How low can the lattice energy of rigid-ion SrSiF₆ be, over all crystal structures?

Ions are modelled as classical hard spheres with central point charges: Sr²⁺ of radius 1.2 Å, Si⁴⁺ of radius 0.35 Å and F⁻ of radius 1.35 Å. Two ions that don't overlap have the energy Z_i Z_j/r, with r in Å, so the unit is e²/(4πε₀ Å), about 14.4 eV. The radii only define a model, which needn't reproduce a real compound. Bound E₀, the infimum of the Ewald energy per formula unit over all periodic arrangements with the composition SrSiF₆, at any density and with any cell.

Bounds are rounded outwards (lower ones down, upper ones up), and the separate crystals' energies up. Gaps come from the printed bounds, as does the final percentage saved, which is rounded up.

Onsager spreads each charge over its ion's surface. By Newton's theorem no pair energy changes, and the total with the self-energies Z²/(2R) is a nonnegative field energy. So E₀ ≥ −(4/1.2 + 16/0.35 + 6/1.35)/2 ≈ −(3.3333 + 45.7143 + 4.4444)/2 ≥ −26.8. Shells of like sign may overlap, since that only lowers their repulsion. So the cations' shells can grow by δ if the anions' shrink by δ. The best δ solves 4/(1.2 + δ)² + 16/(0.35 + δ)² = 6/(1.35 − δ)², and δ = 0.72 gives E₀ ≥ −(4/1.92 + 16/1.07 + 6/0.63)/2 ≈ −(2.0833 + 14.9533 + 9.5238)/2 ≥ −13.29.

The contact distances are Sr–Sr 2.4, Sr–Si 1.55, Sr–F 2.55, Si–Si 0.7, Si–F 1.7, F–F 2.7, and the radius ratios are 0.89 and 0.26. Each structure type (or its antitype) below has its free parameters tuned within a range and is shrunk until ions touch. Only the nearest shells are listed.
type | F around Sr | F around Si | touching, to 0.5% | volume (Å³) | E, at most
NaSbF₆ | 6 at 2.55, 24 at 4.85 | 6 at 1.91, 24 at 5.14 | Sr–F, F–F | 178 | −9.224
The first is Fm-3m with a = 8.921, Sr at (1/2, 1/2, 1/2), Si at (0, 0, 0), F at (0.214, 0, 0). Separate crystals, SrF₂ (fluorite type, −1.9759) + SiF₄ (SiF₄ type, −7.5055), give −9.481, which is lower.
The NaSbF₆ type lies 4.066 above the better smearing bound. No shells overlap in it, so all of that is field energy.

More generally, replace each pair energy by a smooth h_ij(r) that is no larger beyond contact. If the matrix of Fourier transforms ĥ_ij(k) is positive semidefinite, the sum of h over all pairs and self-pairs is a sum of squares over k, so E₀ ≥ −[h_SrSr(0) + h_SiSi(0) + 6h_FF(0)]/2. A semidefinite program takes h_ij as a Gaussian-smoothed pair energy plus a polynomial in r² times a Gaussian, and interval arithmetic verifies it. Its dual is the relaxed optimum, a set of neighbour shells (uncertified, and counted only above 0.02 neighbours) that no crystal need have. Gaps are relative to the best lattice energy found.
method | F touching Sr | F touching Si | h_SrSr(0), h_SiSi(0), h_FF(0) | lower bound | gap | seconds (per Gaussian width)
ionic radii | – | – | 3.333, 45.714, 0.741 | −26.8 | 183% | –
shifted radii | – | – | 2.0833, 14.9533, 1.5873 | −13.29 | 40% | –
degree 3 | 0 | 8.21 | 1.908, 10.281, 1.554 | −10.76 | 13% | 1.2
degree 7 | 3.58 | 7.14 | 1.6825, 10.3329, 1.4812 | −10.452 | 10% | 2.3
degree 15 | 3.47 | 7.1 | 1.6675, 10.3047, 1.4805 | −10.428 | 10% | 6.3
degree 23 | 3.47 | 7.09 | 1.667, 10.303, 1.481 | −10.428 | 10% | 8.7
So −10.428 ≤ E₀ ≤ −9.481.

nearest shells | relaxed optimum | NaSbF₆ type
Sr around Sr | 2.97 at 6.32 | 12 at 6.31, 6 at 8.92
Si around Sr | 2.21 at 4.38, 2.74 at 5.42 | 6 at 4.46, 8 at 7.73
F around Sr | 3.47 at 2.55, 12.2 at 4.68 | 6 at 2.55, 24 at 4.85
Si around Si | 4.49 at 3.57, 9.97 at 4.50 | 12 at 6.31, 6 at 8.92
F around Si | 7.09 at 1.70, 35 at 3.84 | 6 at 1.91, 24 at 5.14
F around F | 11.6 at 2.70, 17.4 at 4.25 | 4 at 2.70, 4 at 3.61
Without the hard cores between like charges, the bound falls to −11.97, and the optimum has F–F pairs at 1.69.

So forming SrSiF₆ from the separate crystals above can save at most 10% of their lattice energy.